Ising three-leg ladder, with J₁, J₂, J₃, J₄, J₅ and h

Each cell of an infinite three-leg ladder has spins a, b and c, each ±1. A prime marks a spin of the previous cell. The energy is the sum over cells of w = J₁(ab + bc) + J₂(aa′ + cc′) + J₃bb′ + J₄ac + J₅(aba′b′ + bcb′c′) − h(a + b + c). Bound the least energy per cell, E₀, over all sequences, for (J₁, J₂, J₃, J₄, J₅, h) = (3, 3, −2, 2, −2, 6), (2, 2, 3, 1, 2, 4) and (−1, 4, 4, 3, 1, 2).

A sequence is a walk v → v′ on 8 states, the last cell, and w(x) is the cost of appending x. For any function u, u(v′) − u(v) telescopes, so E₀ ≥ min [w + u(v′) − u(v)] over all steps. Any cycle's mean cost is an upper bound, and the best u reaches the minimum mean cycle.

For (3, 3, −2, 2, −2, 6), no step is cheaper than appending +−+ to −+−, so E₀ ≥ −6 − 6 + 2 + 2 − 4 − 6 = −18. Howard's policy iteration chooses one step p from each state, at first the cheapest. It keeps the best cycle, reroutes the states that miss it, and solves u(v) = w − (cycle mean) + u(v′) along p. The next round takes the steps of least w + u(v′). The table gives each round's p, after rerouting, and its u.

v | w(+++) | w(++−) | w(+−+) | w(+−−) | w(−++) | w(−+−) | w(−−+) | w(−−−) | p₁ | u₁ | p₂ | u₂
+++ | −10 | −10 | 2 | 6 | −10 | −2 | 6 | 18 | +++ | 0 | ++− | 2
++− | −12 | −8 | −8 | 16 | −12 | 0 | −4 | 28 | +++ | −2 | −++ | 0
+−+ | 2 | −6 | −10 | 2 | −6 | −6 | 2 | 22 | −+− | 0 | −+− | 6
+−− | −8 | 4 | −12 | 4 | −16 | 4 | 0 | 24 | −++ | −8 | −++ | −4
−++ | −12 | −12 | −8 | −4 | −8 | 0 | 16 | 28 | +++ | −2 | ++− | 0
−+− | −14 | −10 | −18 | 6 | −10 | 2 | 6 | 38 | +++ | −4 | +++ | 0
−−+ | −8 | −16 | −12 | 0 | 4 | 4 | 4 | 24 | ++− | −8 | ++− | −4
−−− | −18 | −6 | −14 | 2 | −6 | 14 | 2 | 26 | +++ | −8 | +++ | −4

Gaps are relative to the full range of the energy per cell, from the minimum to the maximum mean cycle, 38.
Round 1: repeating (+++) gives E₀ ≤ −10. The worst step, −+− → +−+, gives E₀ ≥ −18 + 4 = −14, a gap of 11%.
Round 2: repeating (−++ ++−) gives E₀ ≤ −12. Take u = u₂. Then no excess Δ = w + u(v′) − u(v) + 12 is negative:

v | u | Δ(+++) | Δ(++−) | Δ(+−+) | Δ(+−−) | Δ(−++) | Δ(−+−) | Δ(−−+) | Δ(−−−)
+++ | 2 | 2 | 0 | 18 | 12 | 0 | 8 | 12 | 24
++− | 0 | 2 | 4 | 10 | 24 | 0 | 12 | 4 | 36
+−+ | 6 | 10 | 0 | 2 | 4 | 0 | 0 | 4 | 24
+−− | −4 | 10 | 20 | 10 | 16 | 0 | 20 | 12 | 36
−++ | 0 | 2 | 0 | 10 | 4 | 4 | 12 | 24 | 36
−+− | 0 | 0 | 2 | 0 | 14 | 2 | 14 | 14 | 46
−−+ | −4 | 10 | 0 | 10 | 12 | 20 | 20 | 16 | 36
−−− | −4 | 0 | 10 | 8 | 14 | 10 | 30 | 14 | 38

Δ vanishes along −++ → ++− → −++, which repeats (++− −++), so E₀ = J₃ − 2J₂ − J₄ − 2J₅ − h = −12. The only other such cycle, (+−+ −+−), shares no state with it, so there is no residual entropy. Now vary h ≥ 0 alone. As E₀ is concave, certificates at the crossings and limits (not shown) prove the whole table.

a ground state | E₀ | range
(+−+ −+−) | −12 | 0 ≤ h ≤ 6
(++− −++) | −6 − h | 6 ≤ h ≤ 7
(+++) | 8 − 3h | h ≥ 7

For (2, 2, 3, 1, 2, 4), no step is cheaper than appending +++ to −+−, so E₀ ≥ 4 − 4 + 3 + 1 − 4 − 12 = −12.

v | w(+++) | w(++−) | w(+−+) | w(+−−) | w(−++) | w(−+−) | w(−−+) | w(−−−) | p₁ | u₁
+++ | 4 | −2 | −10 | 0 | −2 | −4 | 0 | 14 | +−+ | 0
++− | −4 | 6 | −10 | 0 | −10 | 4 | 0 | 14 | +−+ | 0
+−+ | −10 | −8 | 4 | 6 | −8 | −2 | 6 | 12 | +++ | 0
+−− | −10 | −8 | −4 | 14 | −8 | −2 | −2 | 20 | +++ | 0
−++ | −4 | −10 | −10 | 0 | 6 | 4 | 0 | 14 | ++− | 0
−+− | −12 | −2 | −10 | 0 | −2 | 12 | 0 | 14 | +++ | −2
−−+ | −10 | −8 | −4 | −2 | −8 | −2 | 14 | 20 | +++ | 0
−−− | −10 | −8 | −12 | 6 | −8 | −2 | 6 | 28 | +−+ | −2

Round 1: repeating (+−+ +++) gives E₀ ≤ −10. Take u = u₁. Then no excess Δ = w + u(v′) − u(v) + 10 is negative:

v | u | Δ(+++) | Δ(++−) | Δ(+−+) | Δ(+−−) | Δ(−++) | Δ(−+−) | Δ(−−+) | Δ(−−−)
+++ | 0 | 14 | 8 | 0 | 10 | 8 | 4 | 10 | 22
++− | 0 | 6 | 16 | 0 | 10 | 0 | 12 | 10 | 22
+−+ | 0 | 0 | 2 | 14 | 16 | 2 | 6 | 16 | 20
+−− | 0 | 0 | 2 | 6 | 24 | 2 | 6 | 8 | 28
−++ | 0 | 6 | 0 | 0 | 10 | 16 | 12 | 10 | 22
−+− | −2 | 0 | 10 | 2 | 12 | 10 | 22 | 12 | 24
−−+ | 0 | 0 | 2 | 6 | 8 | 2 | 6 | 24 | 28
−−− | −2 | 2 | 4 | 0 | 18 | 4 | 8 | 18 | 38

Δ vanishes along +−+ → +++ → +−+, which repeats (+++ +−+), so E₀ = 2J₂ − J₃ + J₄ − 2J₅ − 2h = −10. The only other such cycle, (++− −++), shares no state with it, so there is no residual entropy. Now vary h ≥ 0 alone.

a ground state | E₀ | range
(++− −++) | −6 − h | 0 ≤ h ≤ 4
(+++ +−+) | −2 − 2h | 4 ≤ h ≤ 18
(+++) | 16 − 3h | h ≥ 18

For (−1, 4, 4, 3, 1, 2), no step is cheaper than appending −++ to +−−, so E₀ ≥ −8 − 4 − 3 + 2 − 2 = −15.

v | w(+++) | w(++−) | w(+−+) | w(+−−) | w(−++) | w(−+−) | w(−−+) | w(−−−) | p₁ | u₁ | p₂ | u₂ | p₃ | u₃
+++ | 9 | −1 | 5 | −5 | −1 | 1 | −5 | −3 | +−− | 2 | +−− | 8 | −−+ | 6
++− | −1 | 9 | −1 | 1 | −11 | 11 | −11 | 3 | −++ | 0 | −−+ | 0 | −−+ | 0
+−+ | −3 | −9 | 17 | 3 | −9 | −3 | 3 | 1 | ++− | 2 | ++− | 4 | ++− | 4
+−− | −9 | −3 | 7 | 13 | −15 | 3 | −7 | 11 | −++ | −4 | −++ | 0 | −++ | 0
−++ | −1 | −11 | −1 | −11 | 9 | 11 | 1 | 3 | ++− | 0 | ++− | 2 | ++− | 2
−+− | −11 | −1 | −7 | −5 | −1 | 21 | −5 | 9 | +++ | 2 | +++ | 10 | −−+ | 6
−−+ | −9 | −15 | 7 | −7 | −3 | 3 | 13 | 11 | ++− | −4 | ++− | −2 | ++− | −2
−−− | −15 | −9 | −3 | 3 | −9 | 9 | 3 | 21 | +++ | −2 | +++ | 6 | ++− | 4

Gaps are relative to the full range, 34.
Round 1: repeating (−++ ++−) gives E₀ ≤ −11. A worst step, ++− → −−+, gives E₀ ≥ −11 − 4 = −15, a gap of 12%.
Round 2: repeating (−−+ ++−) gives E₀ ≤ −13. The worst step, −+− → −−+, gives E₀ ≥ −5 − 2 − 10 = −17, a gap of 12%.
Round 3: repeating (−−+ ++−) gives E₀ ≤ −13. Take u = u₃. Then no excess Δ = w + u(v′) − u(v) + 13 is negative:

v | u | Δ(+++) | Δ(++−) | Δ(+−+) | Δ(+−−) | Δ(−++) | Δ(−+−) | Δ(−−+) | Δ(−−−)
+++ | 6 | 22 | 6 | 16 | 2 | 8 | 14 | 0 | 8
++− | 0 | 18 | 22 | 16 | 14 | 4 | 30 | 0 | 20
+−+ | 4 | 12 | 0 | 30 | 12 | 2 | 12 | 10 | 14
+−− | 0 | 10 | 10 | 24 | 26 | 0 | 22 | 4 | 28
−++ | 2 | 16 | 0 | 14 | 0 | 22 | 28 | 10 | 18
−+− | 6 | 2 | 6 | 4 | 2 | 8 | 34 | 0 | 20
−−+ | −2 | 12 | 0 | 26 | 8 | 14 | 24 | 26 | 30
−−− | 4 | 0 | 0 | 10 | 12 | 2 | 24 | 10 | 34

Δ vanishes along −−+ → ++− → −−+, which repeats (++− −−+), so E₀ = 2J₅ − 2J₂ − J₃ − J₄ = −13. The only other such cycle, (+−− −++), shares no state with it, so there is no residual entropy. Now vary h ≥ 0 alone.

a ground state | E₀ | range
(++− −−+) | −13 | 0 ≤ h ≤ 4
(++− −++) | −9 − h | 4 ≤ h ≤ 12
(+++) | 15 − 3h | h ≥ 12